Cutting a C₁₈H₁₂ cation with four hexagons into fragments: lower bounds in the Hubbard model

The neutral parent is C₁₈H₁₂, with the SMILES C=C1C=CC2=CC=C3C(=C)C=CC4=CC=C1C2=C43. Its 18 carbons, numbered in that order, have one π orbital each, and the 21 bonds are 1–2–…–10, 11–12–…–18, 2–16, 5–17, 8–18, 9–11 and 13–18. The Hamiltonian is H = −Σ tᵢⱼhᵢⱼ + U Σ nᵢ↑nᵢ↓, where hᵢⱼ = Σσ (c†ᵢσ cⱼσ + h.c.) hops along a bond. The hopping tᵢⱼ is 1.1 on 1–2, 3–4, 9–10 and 11–12, 0.9 on 2–3, 2–16, 4–5, 8–9, 9–11 and 12–13, and 1 on the other bonds, with U = 3.

We bound E₀, the lowest energy of this finite lattice model with 17 π electrons, using interacting pieces of at most six atoms.

Bounds are rounded outwards (lower ones down, upper ones up, after a tiny safety margin that can shift even round values), unless marked “about”. Gaps and percentages come from the printed numbers.

From above, the best determinant found gives −12.830 and a matrix-product state of bond dimension 200 gives E₀ ≤ −14.978, with a hopping energy of −21.8. For a lower bound, put xᵢ = nᵢ − 1 and qᵢ = xᵢ²/2. Since Σxᵢ = −1, the on-site terms equal 3Σqᵢ − 1.5, and any multiple μ(Σxᵢ + 1) can be subtracted. If H is cut into pieces, E₀ is at least the sum of their lowest eigenvalues, each taken over all electron numbers N and spins S (Anderson's bound).

Start with the hexagons with linking pieces. A linking piece is a bond that those rings miss, with its neighbours if that makes at most six. Each term is shared equally among those of the six pieces that contain it. Here μ = −1.2, which leaves a constant of −0.3. Like pieces share a row.

piece | how many | N, S | energy ≥
−1.1h₁₂ − 0.45(h₂₃ + h₂,₁₆) + 3q₁ + 1.5(q₂ + q₃) + q₁₆ + 1.2x₁ + 0.6(x₂ + x₃) + 0.4x₁₆ | 2 | 3, 1/2 | −1.756
−0.45(h₂₃ + h₂,₁₆) − 1.1h₃₄ − 0.9h₄₅ − 0.5(h₅,₁₇ + h₁₆,₁₇) + 1.5(q₂ + q₃ + q₅) + 3q₄ + q₁₆ + q₁₇ + 0.6(x₂ + x₃ + x₅) + 1.2x₄ + 0.4(x₁₆ + x₁₇) | 2 | 5, 1/2 | −3.368
−(h₅₆ + h₆₇ + h₇₈) − 0.5(h₅,₁₇ + h₈,₁₈ + h₁₇,₁₈) + 1.5q₅ + 3(q₆ + q₇) + q₈ + q₁₇ + q₁₈ + 0.6x₅ + 1.2(x₆ + x₇) + 0.4(x₈ + x₁₇ + x₁₈) | 2 | 6, 0 | −3.963

So E₀ ≥ −0.3 − 2×1.756 − 2×3.368 − 2×3.963 = −18.474. The pieces' ground states disagree: ⟨h₈,₁₈⟩ is 0.97 in {5, 6, 7, 8, 17, 18} but 1.45 in {8, 9, 11, 12, 13, 18} (the symmetry-averaged trial state has 0.99), and ⟨q₃⟩ is 0.132 in {1, 2, 3, 16} but 0.187 in {2, 3, 4, 5, 16, 17} (the trial state has 0.143). Moving a little of a term to the piece where it contributes the higher energy raises the sum.

The next table tunes the shares, then adds a free-electron piece that spans the whole graph (its minimum is −Σ|one-electron levels|), and then lets overlapping pieces trade terms Sᵢ·Sⱼ, xᵢxⱼ and longer hops that cancel in the sum. Each entry has its own tuned μ. A piece that lies inside a larger one is dropped.

pieces | how many | atoms in each | equal | tuned | free piece | trades | gap/hopping energy | seconds
bonds | 21 | 2 | −30.11 | −29.95 | −21.41 | −21.41 | 30% | 1.1
stars (an atom and its neighbours) | 16 | 3–4 | −18.99 | −17.50 | −17.50 | −17.37 | 11% | 1.8
connected triples | 32 | 3 | −21.59 | −20.27 | −19.02 | −18.74 | 17% | 2.2
hexagons with linking pieces | 6 | 4–6 | −18.24 | −17.48 | −17.23 | −17.05 | 9.5% | 4.7
connected sets of four | 56 | 4 | −21.42 | −17.22 | −17.22 | −16.82 | 8.4% | 18
bonds with all their neighbours | 19 | 4–6 | −18.87 | −16.92 | −16.92 | −16.25 | 5.8% | 32

For the bonds with all their neighbours, the three steps remove 50%, 0% and 17% of the equal shares' gap. The connected sets of four end above the hexagons with linking pieces, although the latter have up to six atoms. Without the free piece, the tuned bonds do worse than simply dropping U, which gives about −24.38.

Here is a whole certificate on the bonds with all their neighbours, with the shares from the column “tuned” rounded. Here μ = −0.56, which leaves a constant of −0.94. Copies are images under the twofold symmetry of H. A piece's slack is its mean in the symmetry-averaged trial state less its bound.

piece | copies | N, S | energy ≥ | slack
−1.08h₁₂ − 0.89h₂₃ − 0.55h₂,₁₆ − 0.43h₃₄ + 2.95q₁ + 2.92q₂ + 2.24q₃ + 0.19q₄ + 0.21q₁₆ + 0.55(x₁ + x₂) + 0.36x₃ + 0.24x₄ + 0.06x₁₆ | 2 | 5, 1/2 | −2.190 | 0.138
−0.02(h₁₂ + h₂,₁₆) − 0.01(h₂₃ + h₁₅,₁₆ + h₁₆,₁₇) + 0.05(q₁ + q₂ + q₁₆) + 0.01q₁₅ + 0.01(x₁ + x₂ + x₁₆) | 2 | 6, 0 | −0.054 | 0.006
0.01(q₃ + q₄) | 2 | 2, 0 or 2, 1 | −0.001 | 0.004
−0.27h₂,₁₆ − 0.4(h₅,₁₇ + h₁₅,₁₆) − 0.8h₁₆,₁₇ − 0.38h₁₇,₁₈ + 0.01q₂ + 0.15q₅ + 0.31q₁₅ + 2q₁₆ + 2.06q₁₇ + 0.12q₁₈ + 0.03x₅ + 0.06x₁₅ + 0.25x₁₆ + 0.35x₁₇ + 0.04x₁₈ | 2 | 5, 1/2 | −1.687 | 0.269
−0.06h₂,₁₆ − 0.04h₁₄,₁₅ − 0.12h₁₅,₁₆ − 0.08h₁₆,₁₇ + 0.02q₂ + 0.03q₁₄ + 0.24q₁₅ + 0.37q₁₆ + 0.04q₁₇ + 0.02x₁₄ + 0.05(x₁₅ + x₁₆) + 0.01x₁₇ | 2 | 5, 1/2 | −0.231 | 0.038
−0.67h₃₄ − 0.87h₄₅ − 0.51h₅₆ − 0.45h₅,₁₇ + 0.75q₃ + 2.79q₄ + 2.34q₅ + 0.43q₆ + 0.18q₁₇ + 0.2x₃ + 0.32x₄ + 0.31x₅ + 0.08x₆ + 0.06x₁₇ | 2 | 4, 0 | −1.941 | 0.280
−0.02(h₄₅ + h₅,₁₇) − 0.04h₅₆ − 0.01h₆₇ + 0.01(q₄ + q₇ + q₁₇) + 0.11q₅ + 0.07q₆ + 0.02(x₅ + x₆) + 0.01x₇ | 2 | 4, 1 | −0.073 | 0.015
−0.01(h₄₅ + h₅₆ + h₁₆,₁₇ + h₁₇,₁₈) − 0.03h₅,₁₇ + 0.07(q₅ + q₁₇) + 0.01(q₆ + q₁₆) + 0.01(x₅ + x₁₇) | 2 | 6, 0 | −0.052 | 0.011
−0.44h₅₆ − 0.95h₆₇ − 0.47h₇₈ + 0.29q₅ + 2.46q₆ + 2.43q₇ + 0.32q₈ + 0.18(x₅ + x₈) + 0.44(x₆ + x₇) | 2 | 4, 0 | −1.540 | 0.192
−0.1(h₅,₁₇ + h₈,₁₈ + h₁₃,₁₈ + h₁₆,₁₇) − 0.22h₁₇,₁₈ + 0.04(q₅ + q₈ + q₁₃ + q₁₆) + 0.52(q₁₇ + q₁₈) + 0.01(x₅ + x₈ + x₁₃ + x₁₆) + 0.09(x₁₇ + x₁₈) | 1 | 6, 0 | −0.477 | 0.069

So E₀ ≥ −0.94 − 2×2.190 − 2×0.054 − 2×0.001 − 2×1.687 − 2×0.231 − 2×1.941 − 2×0.073 − 2×0.052 − 2×1.540 − 0.477 = −16.955. The slacks of all copies add up to 1.975, which is this certificate's gap up to rounding, and 28% of that lies in the piece on {3, 4, 5, 6, 17} and its image. The best entry in the table of all the cuts gives −16.25 ≤ E₀ ≤ −14.978.